Concavity in a coupling for Rydberg atoms with blockade on two triangles that share a side

The bonds ⟨ij⟩ are 1–2, 1–3, 2–3, 2–4, 3–4. Each atom is 0 or 1 (excited, at energy δ), and bonded atoms are never both excited. Each allowed flip has amplitude −g. Bound the lowest eigenvalue E(δ) over the whole range given, and at its midpoint the ground-state mean O of dH/dδ, which is the number of excited sites.
  (a) g = 2 on sites 1, 4 and 1 elsewhere; −5 ≤ δ ≤ −1
  (b) g = 2 on sites 1, 4 and 1 elsewhere; −1 ≤ δ ≤ 1
  (c) g = 2; −5 ≤ δ ≤ −1
  (d) g = 1; −5 ≤ δ ≤ −3

Bounds are rounded outwards (lower ones down, upper ones up). Percentages come from the rounded numbers as printed.

(a) No off-diagonal element is positive, so by Perron–Frobenius some ground state is nonnegative and has every symmetry. Up to the site permutations (1 4) and (2 3), the amplitudes (with their weights) are ψ₁ on 0000 (1), ψ₂ on 1000 (2), ψ₃ on 0100 (2), ψ₄ on 1001 (1). The weight w counts the configurations that share an amplitude. H is symmetric for the squared norm Σ wψ², and ⟨H⟩ = Σ wψ(Hψ)/Σ wψ². On the amplitudes, H acts as
  (Hψ)₁ = −4ψ₂ − 2ψ₃
  (Hψ)₂ = −2ψ₁ + δψ₂ − 2ψ₄
  (Hψ)₃ = −ψ₁ + δψ₃
  (Hψ)₄ = −4ψ₂ + 2δψ₄

For any positive ψ, the lowest level is a weighted average of the entry-by-entry ratios Hψ/ψ, as the overlap of ψ with that nonnegative ground state shows. So the least ratio is a lower bound (Barta). Barta's bound at the two ends:
  at δ = −5, ψ = (6, 16, 1, 45) gives Hψ = (−66, −182, −11, −514) and E ≥ −514/45 ≥ −11.43
  at δ = −1, ψ = (41, 48, 10, 60) gives Hψ = (−212, −250, −51, −312) and E ≥ −125/24 ≥ −5.21
A minimum of linear functions is concave, so in between E lies above the chord through these bounds: E ≥ −3.655 + 1.555δ.

The trial state (4, 7, 1, 14) gives
  E ≤ [−120 − 504 − 8 − 392 + (98 + 2 + 392)δ]/(16 + 98 + 2 + 196) = (−1024 + 492δ)/312,
so −8.320 ≤ E(−3) ≤ −8.01. The midpoint's ground state is a trial state at both ends, so E(midpoint ± s) ≤ E(midpoint) ± sO. Thus (−5.21 + 8.01)/2 ≤ O ≤ (−8.01 + 11.43)/2, or 1.400 ≤ O ≤ 1.710. Numerically (uncertified) E(−3) ≈ −8.017 and O ≈ 1.587, so the range is 20% of |O|.

(b) Now
  (Hψ)₁ = −4ψ₂ − 2ψ₃
  (Hψ)₂ = −2ψ₁ + δψ₂ − 2ψ₄
  (Hψ)₃ = −ψ₁ + δψ₃
  (Hψ)₄ = −4ψ₂ + 2δψ₄

Barta's bound at the two ends:
  at δ = −1, ψ = (41, 48, 10, 60) gives Hψ = (−212, −250, −51, −312) and E ≥ −125/24 ≥ −5.21
  at δ = 1, ψ = (17, 12, 4, 9) gives Hψ = (−56, −40, −13, −30) and E ≥ −10/3 ≥ −3.34
The chord gives E ≥ −4.275 + 0.935δ.

The trial state (12, 11, 3, 11) gives
  E ≤ [−600 − 1012 − 72 − 484 + (242 + 18 + 242)δ]/(144 + 242 + 18 + 121) = (−2168 + 502δ)/525,
so −4.275 ≤ E(0) ≤ −4.12. The ends then give (−3.34 + 4.12) ≤ O ≤ (−4.12 + 5.21), or 0.780 ≤ O ≤ 1.090. Numerically E(0) ≈ −4.131 and O ≈ 0.938, so the range is 33% of |O|.

(c) Now
  (Hψ)₁ = −4ψ₂ − 4ψ₃
  (Hψ)₂ = −2ψ₁ + δψ₂ − 2ψ₄
  (Hψ)₃ = −2ψ₁ + δψ₃
  (Hψ)₄ = −4ψ₂ + 2δψ₄

Barta's bound at the two ends:
  at δ = −5, ψ = (6, 15, 2, 42) gives Hψ = (−68, −171, −22, −480) and E ≥ −80/7 ≥ −11.43
  at δ = −1, ψ = (49, 45, 22, 52) gives Hψ = (−268, −247, −120, −284) and E ≥ −247/45 ≥ −5.49
The chord gives E ≥ −4.005 + 1.485δ.

The trial state (5, 8, 2, 15) gives
  E ≤ [−200 − 640 − 40 − 480 + (128 + 8 + 450)δ]/(25 + 128 + 8 + 225) = (−1360 + 586δ)/386,
so −8.460 ≤ E(−3) ≤ −8.07. The ends then give (−5.49 + 8.07)/2 ≤ O ≤ (−8.07 + 11.43)/2, or 1.290 ≤ O ≤ 1.680. Numerically E(−3) ≈ −8.079 and O ≈ 1.536, so the range is 25% of |O|.

(d) Now
  (Hψ)₁ = −2ψ₂ − 2ψ₃
  (Hψ)₂ = −ψ₁ + δψ₂ − ψ₄
  (Hψ)₃ = −ψ₁ + δψ₃
  (Hψ)₄ = −2ψ₂ + 2δψ₄

Barta's bound at the two ends:
  at δ = −5, ψ = (2, 8, 1, 41) gives Hψ = (−18, −83, −7, −426) and E ≥ −426/41 ≥ −10.40
  at δ = −3, ψ = (6, 17, 2, 55) gives Hψ = (−38, −112, −12, −364) and E ≥ −364/55 ≥ −6.62
The chord gives E ≥ −0.95 + 1.89δ.

The trial state (1, 3, 0, 13) gives
  E ≤ [−6 − 84 − 78 + (18 + 338)δ]/(1 + 18 + 169) = (−168 + 356δ)/188,
so −8.510 ≤ E(−4) ≤ −8.46. The ends then give (−6.62 + 8.46) ≤ O ≤ (−8.46 + 10.4), or 1.840 ≤ O ≤ 1.940. Numerically E(−4) ≈ −8.473 and O ≈ 1.893, so the range is 5.3% of |O|.